The best order of 6 unequal ions in a quartic well

6 classical particles move on the x axis: 4 of kind A (charge q = 1, trap energy 0.25x⁴), 1 of kind B (charge q = 2, trap energy 0.5x⁴) and 1 of kind C (charge q = 4, trap energy x⁴). A pair at distance r adds qq′/r. Find the order in the ground state, and enclose its energy E₀.

Bounds, including the cost of other orders, are rounded outwards (lower ones down, upper ones up), and the closest rival's energy down and its slack up. Percentages come from the printed bounds.

In a fixed order each pair energy is convex in x′ − x, so it lies above its tangent at trial positions, a constant force qq′/r². The particles then decouple. With G the net force on one from the others, minimizing qx⁴/4 − Gx gives E ≥ E_trial − Σ [qx⁴/4 − Gx + ¾(G⁴/q)^(1/3)] for that whole order. Take ABAAAC at −1.85, −1.207, −0.57, −0.053, 0.479, 1.354. For each later particle, a row gives the distance, the pair energy and the force on that particle.
A₁ | 0.643, 3.11042, 4.83736 | 1.28, 0.78125, 0.61035 | 1.797, 0.55648, 0.30967 | 2.329, 0.42937, 0.18436 | 3.204, 1.24844, 0.38965
B₂ | 0.637, 3.13972, 4.92891 | 1.154, 1.7331, 1.50182 | 1.686, 1.18624, 0.70358 | 2.561, 3.12378, 1.21975
A₃ | 0.517, 1.93424, 3.74127 | 1.049, 0.95329, 0.90876 | 1.924, 2.079, 1.08056
A₄ | 0.532, 1.8797, 3.53327 | 1.407, 2.84293, 2.02056
A₅ | 0.875, 4.57143, 5.22449
particle | G | qx³ | slack
A₁ | −6.33139 | −6.33163 | 2.7×10⁻⁹
B₂ | −3.5167 | −3.51683 | 1.0×10⁻⁹
A₃ | −0.19133 | −0.18519 | 1.9×10⁻⁵
A₄ | −0.00107 | −0.00015 | 2.7×10⁻⁵
A₅ | 0.10548 | 0.1099 | 1.4×10⁻⁵
C₆ | 9.93501 | 9.92924 | 7.6×10⁻⁷
The rows' pair energies sum to 6.12596 + 9.18284 + 4.96653 + 4.72263 + 4.57143, and the trap adds 7.39018. The minimum for ABAAAC is therefore in [36.95950, 36.95957].

trial for ABAAAC | lower | upper | gap/E₀
equal spacing 0.6 from −1.8, matched to the equilibrium | 18 | 39 | 57%
equilibrium rounded to 0.1 | 34.5 | 37.1 | 7.0%
equilibrium rounded to 0.01 | 36.923 | 36.961 | 0.10%
equilibrium rounded to 0.001 | 36.959503 | 36.959565 | 0.00017%

The closest rival, ABAACA, taken at −1.83, −1.18, −0.52, 0.03, 0.96, 1.82, has the unbalanced forces −0.0659, 0.0933, 0.0001, 0.0239, −0.2356, 0.1718, so it can't go below its energy less its slack, 37.0166 − 0.0093 = 37.0073. Certifying all 15 orders (up to reflection) at their equilibria, in interval arithmetic, took 0.03 s.
rank | order | spacings | E, at least
1 | ABAAAC | 0.64, 0.64, 0.52, 0.53, 0.88 | 36.959562
2 | ABAACA | 0.65, 0.66, 0.55, 0.93, 0.87 | 37.0155
3 | AABAAC | 0.50, 0.62, 0.67, 0.54, 0.88 | 37.0529
4 | BAAAAC | 0.62, 0.49, 0.51, 0.53, 0.87 | 37.105
5 | ACAAAB | 0.87, 0.91, 0.54, 0.51, 0.63 | 37.136
6 | AABACA | 0.51, 0.64, 0.71, 0.94, 0.87 | 37.143
7 | AAABAC | 0.49, 0.48, 0.65, 0.70, 0.90 | 37.202
8 | AAAABC | 0.49, 0.47, 0.50, 0.68, 1.08 | 37.332
9 | AAABCA | 0.50, 0.49, 0.67, 1.14, 0.87 | 37.367
10 | AACABA | 0.51, 0.85, 0.96, 0.69, 0.66 | 37.512
11 | AACAAB | 0.51, 0.85, 0.94, 0.53, 0.65 | 37.601
12 | AAAACB | 0.50, 0.49, 0.52, 0.93, 1.04 | 37.693
13 | AABCAA | 0.51, 0.65, 1.15, 0.86, 0.52 | 37.720
14 | AAACBA | 0.50, 0.50, 0.91, 1.10, 0.66 | 37.857
15 | AAACAB | 0.50, 0.50, 0.90, 0.91, 0.66 | 37.874
The first equilibrium's energy is at most 36.959563. So 36.959562 ≤ E₀ ≤ 36.959563, and the ground state is ABAAAC. Any inequivalent order costs at least 0.055 more, about 0.15% of E₀.